Ground state of a quantum graph with three independent loops and five Dirichlet ends

The wires are AB, AF, AG, BC, BE, CD, DI, EF, EG, GH, HI, CO, DO, FO, HO, IO of length 1. On each, the Hamiltonian is −d²/dx². At an end marked O, ψ = 0. At the vertices A to I, ψ is continuous and its outgoing slopes add up to zero. Bound the lowest level λ₁.

Bounds are rounded outwards (lower ones down, upper ones up), and the tabulated energies are rounded up. Gaps come from the printed bounds.

The total length is 16, and every point has two routes to O that share no wire, so rearrangement onto an interval gives λ₁ ≥ π²/256 ≥ 0.0385.

The torsion function w solves −w″ = 1. Its vertex values, named after the vertices, obey Σ(own − neighbour's)/ℓ = Σℓ/2, summed over a vertex's wires, of lengths ℓ:

6A − 2B − 2F − 2G = 3
−2A + 6B − 2C − 2E = 3
−2B + 6C − 2D = 3
−2C + 6D − 2I = 3
−2B + 6E − 2F − 2G = 3
−2A − 2E + 6F = 3
−2A − 2E + 6G − 2H = 3
−2G + 6H − 2I = 3
−2D − 2H + 6I = 3

So (A, B, C, D, E, F, G, H, I) = (300, 288, 171, 132, 300, 231, 288, 171, 132)/62.

wire | ℓ | w, with x from the first end | maximum | ∫w | ∫w²
AB | 1 | 150/31 + 19x/62 − x²/2 | 4.886 at x = 19/62 | 4.825 | 23.288
AF | 1 | 150/31 − 19x/31 − x²/2 | 150/31 at A | 4.366 | 19.163
AG | 1 | 150/31 + 19x/62 − x²/2 | 4.886 at x = 19/62 | 4.825 | 23.288
BC | 1 | 144/31 − 43x/31 − x²/2 | 144/31 at B | 3.785 | 14.624
BE | 1 | 144/31 + 43x/62 − x²/2 | 4.886 at x = 43/62 | 4.825 | 23.288
CD | 1 | 171/62 − 4x/31 − x²/2 | 2.758 at C | 2.527 | 6.419
DI | 1 | 66/31 + x/2 − x²/2 | 2.254 at x = 1/2 | 2.212 | 4.896
EF | 1 | 150/31 − 19x/31 − x²/2 | 150/31 at E | 4.366 | 19.163
EG | 1 | 150/31 + 19x/62 − x²/2 | 4.886 at x = 19/62 | 4.825 | 23.288
GH | 1 | 144/31 − 43x/31 − x²/2 | 144/31 at G | 3.785 | 14.624
HI | 1 | 171/62 − 4x/31 − x²/2 | 2.758 at H | 2.527 | 6.419
CO | 1 | 171/62 − 70x/31 − x²/2 | 2.758 at C | 1.462 | 2.774
DO | 1 | 66/31 − 101x/62 − x²/2 | 66/31 at D | 1.148 | 1.697
FO | 1 | 231/62 − 100x/31 − x²/2 | 3.726 at F | 1.946 | 4.946
HO | 1 | 171/62 − 70x/31 − x²/2 | 2.758 at H | 1.462 | 2.774
IO | 1 | 66/31 − 101x/62 − x²/2 | 66/31 at I | 1.148 | 1.697

For a positive function, the least value of −w″/w is a lower bound (Barta), so λ₁ ≥ 1/max w ≥ 0.2046. As a trial state, w gives λ₁ ≤ ∫w/∫w² ≈ 50.03/192.3, at most 0.2602.

Grounding one more vertex (ψ = 0 there) gives a lowest level of at most λ₂. The new torsion function peaks at 2.042 for A, 2.337 for B, 3.895 for C, 4.440 for D, 2.042 for E, 2.690 for F, 2.337 for G, 3.895 for H and 4.440 for I. With A grounded it has B = 63/37, C = 117/74, D = 57/37, E = 75/37, F = 87/74, G = 63/37, H = 117/74, I = 57/37 and peaks on BE and on EG, so Barta gives λ₂ ≥ 0.489.

With more digits, the energy of w is 50.0349/192.347 ≈ 0.26013, and its variance is 16/192.347 − 0.26013² ≈ 0.01552. Temple's bound is 0.26013 − 0.01552/(0.489 − 0.26013), so λ₁ ≥ 0.1923, no better than Barta's 0.2046. Each further step solves −v″ = w and replaces w by v. The table gives its energy and variance, and Temple's bound both with λ₂ ≥ 0.489 and with λ₂ ≥ 1.02, which an exact count of levels proves.

step | upper | variance | lower, with 0.489 | with 1.02 | smaller gap/upper | time so far
1 | 0.2602 | 0.01552 | 0.1923 | 0.2397 | 7.9% | <1 ms
2 | 0.25108 | 0.000413 | 0.24934 | 0.25054 | 0.22% | 2 ms
3 | 0.250589 | 2.4×10⁻⁵ | 0.250488 | 0.250557 | 0.013% | 4 ms
4 | 0.25055997 | 1.43×10⁻⁶ | 0.2505539 | 0.2505581 | 0.00075% | 6 ms